Beyond T2 with three-electron density matrices: H₂NO⁺, (8e, 8o)

The model geometry is planar C2v, with these bond lengths in Å: N–O 1.16; each N–H 1.06. Angle: H1–N–H2 119°. H is the Coulomb Hamiltonian of 8 electrons in the 8 natural orbitals of a ¹A₁ CASSCF/STO-3G solution, with 4 inner orbitals (3 a₁, 1 b₂) kept full. This finite model is defined by its integrals in double precision, and its lower bounds say nothing about the continuum.

Orbitals (C2v labels; main atomic weights):
1 (a₁): σ(N–O, N–H); N 2s 58%, H 1s 21%
2 (b₂): σ(N–H); N 2p 63%, H 1s 36%
3 (a₁): σ(N–O); N 2p 48%, O 2p 41%
4 (b₁): π(N–O); N 2p 56%, O 2p 44%
5 (b₁): π*(N–O); O 2p 56%, N 2p 44%
6 (a₁): σ*(N–O); O 2p 35%, N 2s 28%, N 2p 21%
7 (a₁): σ*(N–H); H 1s 61%, N 2p 24%
8 (b₂): σ*(N–H); H 1s 63%, N 2p 34%

The determinant Φ with occupations |22220000⟩ lies at −128.3841 hartree. E is H's lowest singlet eigenvalue, in millihartree (mEh) from there, and −E will be called the correlation energy. How much of the gap that the two-electron conditions leave do the four three-electron conditions close, and which of them matter?

Energy bounds are rounded outwards (lower ones down, upper ones up). The gaps and percentages that follow come from the printed numbers, except the last sentence's shares, which are rounded to add up to 100%.

⟨H⟩ is linear in the one- and two-electron density matrices (the moments), so its minimum under conditions that every state obeys is a lower bound, here certified in interval arithmetic. The minimizing moments are called the optimum. With annihilators a, occupations n = a†a and their total N, ⟨B†B⟩ ≥ 0 for any linear combination B of monomials aa (D), a†a† (Q) or a†a (G). For aaa (T1) or a†aa (T2), the three-electron terms cancel in ⟨B†B + BB†⟩ ≥ 0. The moments are spin-invariant, and obey the sum rules ⟨X(N − 8)⟩ = ⟨XS_z⟩ = 0 for X = 1 or a†a.

Full CI (492 ¹A₁ functions) gives a state Ψ with the leading weights |22220000⟩ 0.916, |22202000⟩ 0.043, |22111100⟩ 0.0093, |20220002⟩ 0.0046, |12211100⟩ 0.0030, |21120011⟩ 0.0029. Ψ proves E ≤ −135.9502 and is numerically exact, so a lower bound's gap to that is its own slack. With two-electron moments alone:
conditions | E ≥ | gap | gap over −E | seconds
DQG | −157.5 | 21.5498 | 16% | 0.2
DQG+T1 | −142.01 | 6.0598 | 4.5% | 0.5
DQG+T1+T2 | −136.448 | 0.4978 | 0.37% | 2.6

T1 and T2 each ask only that a sum of two squares be positive. With three-electron moments as further unknowns, each square can be held positive alone: ⟨B†B⟩ ≥ 0 for B of type aaa (D3) and a†a†a† (Q3), which add up to T1, and a†aa (E3) and a†a†a (F3), which add up to T2. The sum rules, now also with X = a†a†aa, tie the 56 electron triples to the 28 pairs. The unknowns grow from 352 to 4,488, and the new conditions are matrices of these sizes, by spatial symmetry.
operators | a₁ | a₂ | b₁ | b₂
D3, Q3, spin 1/2 | 52 | 32 | 42 | 42
D3, Q3, spin 3/2 | 12 | 16 | 14 | 14
E3, F3, spin 1/2 | 160 | 96 | 128 | 128
E3, F3, spin 3/2 | 64 | 48 | 56 | 56

Each line below adds some of them to DQG+T1+T2. An eigenvalue is the least value of a condition's mean square over B with coefficients of norm 1, and the last column has those below −10⁻⁵ of the conditions left out, at the optimum found. That optimum is uncertified. Its three-electron moments do not enter ⟨H⟩ and need not be unique, so one violated inequality can sometimes be mended at no cost, even where the whole condition cannot.
added | E ≥ | gap over −E | share of the DQG+T1+T2 gap closed | seconds | eigenvalues
D3 and Q3 | −136.447 | 0.37% | 0.2% | 69 | E3 −0.0029, F3 −0.0031
E3 | −136.165 | 0.16% | 57% | 67 | Q3 −0.0011, F3 −0.0016
F3 | −136.152 | 0.15% | 59% | 65 | D3 −0.00083, Q3 −0.00001, E3 −0.0015
E3 and F3 | −136.0093 | 0.043% | 88% | 76 | D3 −0.00001, Q3 −0.00002
all four | −136.0082 | 0.043% | 88% | 94 | –

With D3 and Q3, the optimum violates F3, for example on orbitals 2 [σ(N–H)], 4 [π(N–O)], 5 [π*(N–O)] and 8 [σ*(N–H)]. Take B₁ = a†₅↑a†₈↑a₄↓ and B₂ = a†₂↑a†₅↑a₅↓.
rounded mean of | Ψ | optimum
B₁†B₁ = n₄↓(1−n₅↑)(1−n₈↑) = n₄↓ − n₄↓n₅↑ − n₄↓n₈↑ + n₄↓n₅↑n₈↑ | 0.92989 | 0.92965
B₂†B₂ = (1−n₂↑)(1−n₅↑)n₅↓ | 0.00039 | 0.00015
B₁†B₂ = −(1−n₅↑)a†₂↑a†₄↓a₈↑a₅↓ | 0.01674 | 0.01708
In the last column the cross term's size exceeds the Cauchy–Schwarz limit √(0.92965×0.00015) = 0.01181. For B = B₁ − 38B₂, ⟨B†B⟩ = 0.92965 + 1444×0.00015 − 76×0.01708 = −0.15183, against 0.22081 in Ψ. T2 lets this pass, because the optimum's ⟨BB†⟩ is about 12, which makes up for it. Imposing this 2×2 block alone gains next to nothing.

With E3, the optimum violates F3, for example on orbitals 1 [σ(N–O, N–H)], 2 [σ(N–H)] and 8 [σ*(N–H)]. Take B₁ = a†₁↑a†₈↑a₈↓ and B₂ = a†₁↑a†₂↑a₂↓.
rounded mean of | Ψ | optimum
B₁†B₁ = (1−n₁↑)(1−n₈↑)n₈↓ = n₈↓ − n₁↑n₈↓ − n₈↑n₈↓ + n₁↑n₈↑n₈↓ | 0.00138 | 0.00139
B₂†B₂ = (1−n₁↑)(1−n₂↑)n₂↓ | 0.00016 | 0.00005
B₁†B₂ = (1−n₁↑)a†₂↑a†₈↓a₈↑a₂↓ | −0.00043 | −0.00043
In the last column the cross term's size exceeds the Cauchy–Schwarz limit √(0.00139×0.00005) = 0.00026. For B = B₁ + 3B₂, ⟨B†B⟩ = 0.00139 + 9×0.00005 − 6×0.00043 = −0.00074, against 0.00024 in Ψ. T2 lets this pass, because the optimum's ⟨BB†⟩ is about 0.021, which makes up for it. Imposing this 2×2 block alone gains next to nothing.

With F3, the optimum violates E3, for example on orbitals 6 [σ*(N–O)] and 7, 8 [σ*(N–H)]. Take B₁ = a†₈↓a₇↑a₆↑ and B₂ = a†₆↓a₈↑a₇↑.
rounded mean of | Ψ | optimum
B₁†B₁ = n₆↑n₇↑(1−n₈↓) = n₆↑n₇↑ − n₆↑n₇↑n₈↓ | 0.00016 | 0.00015
B₂†B₂ = (1−n₆↓)n₇↑n₈↑ | 0.00019 | 0.00013
B₁†B₂ = n₇↑a†₆↑a†₆↓a₈↓a₈↑ | 0.00002 | 0.00028
In the last column the cross term's size exceeds the Cauchy–Schwarz limit √(0.00015×0.00013) = 0.00014. For B = B₁ − B₂, ⟨B†B⟩ = 0.00015 + 0.00013 − 2×0.00028 = −0.00028, against 0.00031 in Ψ. T2 lets this pass, because the optimum's ⟨BB†⟩ is about 0.014, which makes up for it. Imposing this 2×2 block alone gains next to nothing.

The optima can be compared with Ψ. In this selection, n with no arrow counts both spins, and S is an orbital's spin.
rounded mean of | Ψ | all four | DQG+T1+T2 | DQG
n₁ | 1.985 | 1.985 | 1.985 | 1.974
n₂ | 1.977 | 1.976 | 1.976 | 1.972
n₃ | 1.974 | 1.974 | 1.974 | 1.971
n₄ | 1.893 | 1.892 | 1.892 | 1.884
n₅ | 0.108 | 0.108 | 0.108 | 0.116
n₆ | 0.025 | 0.025 | 0.025 | 0.028
n₇ | 0.020 | 0.020 | 0.020 | 0.027
n₈ | 0.019 | 0.019 | 0.020 | 0.027
a†₅↑a†₅↓a₄↓a₄↑ | −0.204 | −0.204 | −0.203 | −0.208
a†₈↑a†₈↓a₂↓a₂↑ | −0.070 | −0.070 | −0.070 | −0.076
a†₆↑a†₆↓a₃↓a₃↑ | −0.048 | −0.048 | −0.048 | −0.061
S₄·S₅ | −0.008 | −0.008 | −0.008 | −0.007
S₃·S₆ | −0.007 | −0.007 | −0.007 | −0.009

So −136.0082 ≤ E ≤ −135.9502. The three-electron conditions divide the gap by about 0.4978/0.0580 = 8.6, for 36 times the run time. What is left is the sum of the certificate's squares in Ψ. In the one found, before rounding, F3 holds 51%, E3 holds 44%, Q3 holds 3% and the others 2%.